Electron capture from Be³⁺ (n = 4) into Na¹⁰⁺ (n = 9)

An electron in ℝ³ has H = −½Δ − 11/r_A − 4/r_B in atomic units, with A and B fixed R apart. In ξ = (r_A+r_B)/R and η = (r_B−r_A)/R, the level 11nπ of NaBe¹⁴⁺ has axial angular momentum m = 1, no node in ξ and 9 nodes in η, and 12oπ has one more in η (the names are those of the united atom). How close do their energies E come for 20 ≤ R ≤ 33?

Bounds are rounded outwards (lower ones down, upper ones up). Percentages and the tables' bounds on the gap come from the printed numbers.

A's n = 9 parabolic state with n₁ = 0, n₂ = 7 has E ≈ −121/162 − 4/R − 378/(11R²) − 286.5/R³, and B's n = 4 state with n₂ = 2 has E ≈ −1/2 − 11/R − 33/R² − 99/(2R³). To order 1/R these uncertified curves meet at 7/(20/81) = 28.4, and with all their terms at 26.8. Their combinations have 7 + 2 = 9 or 10 nodes in η.

With E = −2p²/R², 2r_Ar_B(H−E) is the sum of X = −∂(ξ²−1)∂ + 1/(ξ²−1) + p²(ξ²−1) − 15Rξ on ξ > 1 and Y = −∂(1−η²)∂ + 1/(1−η²) + p²(1−η²) − 7Rη on |η| < 1. Both levels use X's lowest eigenvalue α, with Y's tenth or eleventh β. Those never coincide, so 11nπ and 12oπ can't cross. As α + β grows with p and vanishes at a level, the level is above a trial energy exactly when α + β > 0 there. On Laguerre and Legendre series, X and Y are diagonal plus a sum of squares. Dropping the squares beyond a cut gives exact floors under α and β, and zeroing the coefficients beyond it gives ceilings.
At R = 26.6 and p = 18.55, 11nπ has α ≤ −347.2 and β ≤ 346.4, so α + β ≤ −0.8, and 12oπ has α ≥ −347.3 and β ≥ 348.2, so α + β ≥ 0.9. In Y, 344.1(1−η²) − 186.2η crests at η = −0.27 with the value 369.3, 23.0 above 11nπ's β ≈ 346.3, so the electron has to tunnel from B to A.

At 26.6, cuts at N Laguerre and L Legendre terms give:
N | L | 11nπ | 12oπ | apart by at least | time
2 | 16 | [−2.41, −0.96] | [−1.72, −0.86] | overlap | 20 ms
2 | 18 | [−1.62, −0.97] | [−1.40, −0.90] | overlap | 20 ms
3 | 20 | [−1.33, −0.97] | [−1.18, −0.93] | overlap | 20 ms
3 | 23 | [−1.000, −0.972] | [−0.972, −0.964] | overlap | 20 ms
3 | 26 | [−0.9771, −0.9756] | [−0.9693, −0.9682] | 0.0063 | 20 ms
4 | 29 | [−0.97584, −0.97581] | [−0.96840, −0.96838] | 0.00741 | 20 ms

From 20 to 33 the two trade places. The last column has each one's probability (uncertified) of being on B's side of the crest in Y's potential.
R | 11nπ | 12oπ | gap ≤ | on B
20 | [−1.165, −1.164] | [−1.072, −1.071] | 0.094 | 0.72, 0.32
25 | [−1.011, −1.010] | [−0.994, −0.993] | 0.018 | 0.73, 0.27
26 | [−0.9875, −0.9874] | [−0.9781, −0.9780] | 0.0095 | 0.56, 0.43
26.6 | [−0.975819, −0.975818] | [−0.968388, −0.968387] | 0.00744 | 0.30, 0.69
27.5 | [−0.963, −0.962] | [−0.953, −0.952] | 0.011 | 0.05, 0.95
29 | [−0.946, −0.945] | [−0.926, −0.925] | 0.021 | <0.01, 0.99
33 | [−0.912, −0.911] | [−0.868, −0.867] | 0.045 | <0.01, >0.99

A table says nothing between its rows, but the product RE falls as R grows, by the virial theorem. So on a stretch [x, y] the gap is at least (y × 12oπ's floor at y − x × 11nπ's ceiling at x)/y. For instance,
on [31.5, 33], (31.5×0.922 − 33×0.868)/33 ≥ 0.0120;
on [30.4, 31.5], (30.4×0.931 − 31.5×0.888)/31.5 ≥ 0.0104;
on [29.54, 30.4], (29.54×0.939 − 30.4×0.904)/30.4 ≥ 0.00843;
on [26.632, 26.73], (26.632×0.9752 − 26.73×0.9662)/26.73 ≥ 0.00542;
on [26.533, 26.632], (26.533×0.977 − 26.632×0.9679)/26.632 ≥ 0.00546;
on [26.43, 26.533], (26.43×0.9788 − 26.533×0.9696)/26.533 ≥ 0.00540;
on [21.1, 22.9], (21.1×1.127 − 22.9×1.028)/22.9 ≥ 0.0104;
on [20, 21.1], (20×1.164 − 21.1×1.057)/21.1 ≥ 0.0463.
28 stretches prove a gap of at least 0.00500, 51 stretches (1.8 s) prove 0.00680, and 109 stretches (3.7 s) prove 0.00730. So the least gap is in [0.00730, 0.00744], which fixes it to 1.9%; its top end is 1.5% of Be³⁺'s n = 4 binding energy.

The slopes of the two series differ by 7/R² − 2.73/R³ − 711/R⁴ = 0.00833 at R = 26.6. With that, Landau–Zener theory (no bound) gives even odds of capture in one passage at the radial speed π(0.00744)²/(2 ln 2 × 0.00833) = 0.015.